The Lipkin–Meshkov–Glick model with 80 fermions: bounds from sums of squares

80 fermions occupy two 80-fold levels a distance 100 apart, in the multiplet of largest quasi-spin. They have the pair-scattering term −(S₊² + S₋²)/2, an exchange term 0.5 (S_x² + S_y²) and a one-body mixing −20 S_x. On the 81 states of S = 40, with [S_x, S_y] = iS_z,
H = −0.5 S_x² + 1.5 S_y² − 20 S_x + 100 S_z.
Bound the lowest eigenvalue E.

Bounds are rounded outwards (lower ones down, upper ones up). Gaps come from the printed numbers, unless stated otherwise.

A coherent state along the unit vector n has ⟨S_x²⟩ = 1580 n_x² + 20, so ⟨H⟩ = −790 n_x² + 2370 n_y² − 800 n_x + 4000 n_z + 20. At n = (0.31, 0, −√0.9039), E ≤ −4106.8. At the unrounded minimum the curvatures of ⟨H⟩/S are 69.19 and 223.5, so harmonic fluctuations would lower its −4106.90 by (√223.5 − √69.19)²/4, to −4117.90 (uncertified). With m the projection on the unrounded best n, the states m = 39 and 38 lie 146 and 292 above m = 40, and |⟨40|H|38⟩| ≈ 54.9. Mixing m ≥ 38 gives E ≤ −4116.89, m ≥ 36 gives E ≤ −4117.92, m ≥ 32 gives E ≤ −4118.03 and m ≥ 24 gives E ≤ −4118.04.

Berezin–Lieb. H is an integral over coherent-state projectors, which resolve the identity, of a function found by S_x → 41 n_x and S_x² → 41·41.5 n_x² − 20.5. So E is at least that function's minimum on the sphere. The function is −850.75 n_x² + 2552.25 n_y² − 820 n_x + 4100 n_z − 20.5. Adding 2160.905 (n² − 1) and completing squares, E ≥ −20.5 − 2160.905 − 410²/1310.155 − 2050²/2160.905 ≥ −4254.5.

Real squares. Adding 1.3 times the Casimir S_x² + S_y² + S_z² = 1640 gives H + 2132 = 0.8 S_x² + 2.8 S_y² + 1.3 S_z² − 20 S_x + 100 S_z. Completing each square, E ≥ −2132 − 10²/0.8 − 50²/1.3 ≥ −4180.1. Equality would need the sharp values S_x = 12.5, S_y = 0 and S_z ≈ −38.5, against ΔS_x ΔS_y ≥ |⟨S_z⟩|/2 ≈ 19.25.

Complex squares are positive too, and bring in the commutators:
A = 0.798 S_x − 1.38 iS_y − 9.635, A†A = 0.636804 S_x² + 1.9044 S_y² − 15.37746 S_x + 1.10124 S_z + 92.833225,
B = 1.298 S_z − 0.73 iS_y + 49.31, B†B = 0.5329 S_y² + 1.684804 S_z² − 0.94754 S_x + 128.00876 S_z + 2431.4761.
With 1.298 times the Casimir,
H + 2128.72 = 0.798 S_x² + 2.798 S_y² + 1.298 S_z² − 20 S_x + 100 S_z = A†A/0.798 + B†B/1.298 + r S_y² − 9.635²/0.798 − 49.31²/1.298,
where r = 2.798 − 1.38²/0.798 − 0.73²/1.298 ≈ 0.00098 > 0. So E ≥ −2128.72 − 9.635²/0.798 − 49.31²/1.298 ≥ −4118.31.

Diagonalization gives E ≤ −4118.0405, which is about 11.1 below the best coherent state's −4106.90. Gaps are shares of that 11.1. The ground state's unrounded moments give ⟨A†A/0.798⟩ ≈ 0.036, ⟨B†B/1.298⟩ ≈ 0.21 and ⟨r S_y²⟩ ≈ 0.011. The best sums of squares of polynomials of degree d in the spin give these bounds, beside the (uncertified) moments of their dual solutions. Each row has its own certificate, which isn't printed, so d = 1 can beat the rounded squares above.
d | operators | E ≥ | gap | ⟨S_x²⟩ | ⟨S_y²⟩ | ⟨S_z²⟩ | ⟨S_x⟩ | ⟨S_z⟩ | time
1 | 4 | −4118.2853 | 2.2% | 179.51 | 10.95 | 1449.54 | 12.10 | −38.03 | 20 ms
2 | 9 | −4118.0406 | 0.00090% | 179.16 | 11.12 | 1449.72 | 12.11 | −38.03 | 50 ms
exact | – | −4118.0406 | – | 179.16 | 11.12 | 1449.72 | 12.11 | −38.03 | –

For other spins, with the linear terms multiplied by S/40, the energy, that scale and each method's gap are below. The row S = 40 uses the figures above, and the others unrounded ones.
S | E ≤ | scale | Berezin–Lieb | real squares | d = 1 | d = 2
10 | −255.4 | 2.71 | 1278% | 566% | 9.1% | ≤0.01%
20 | −1027.0 | 5.52 | 1242% | 560% | 4.4% | ≤0.01%
40 | −4118.0 | 11.1 | 1229% | 559% | 2.2% | 0.00090%
80 | −16491.8 | 22.4 | 1216% | 556% | 1.1% | ≤0.01%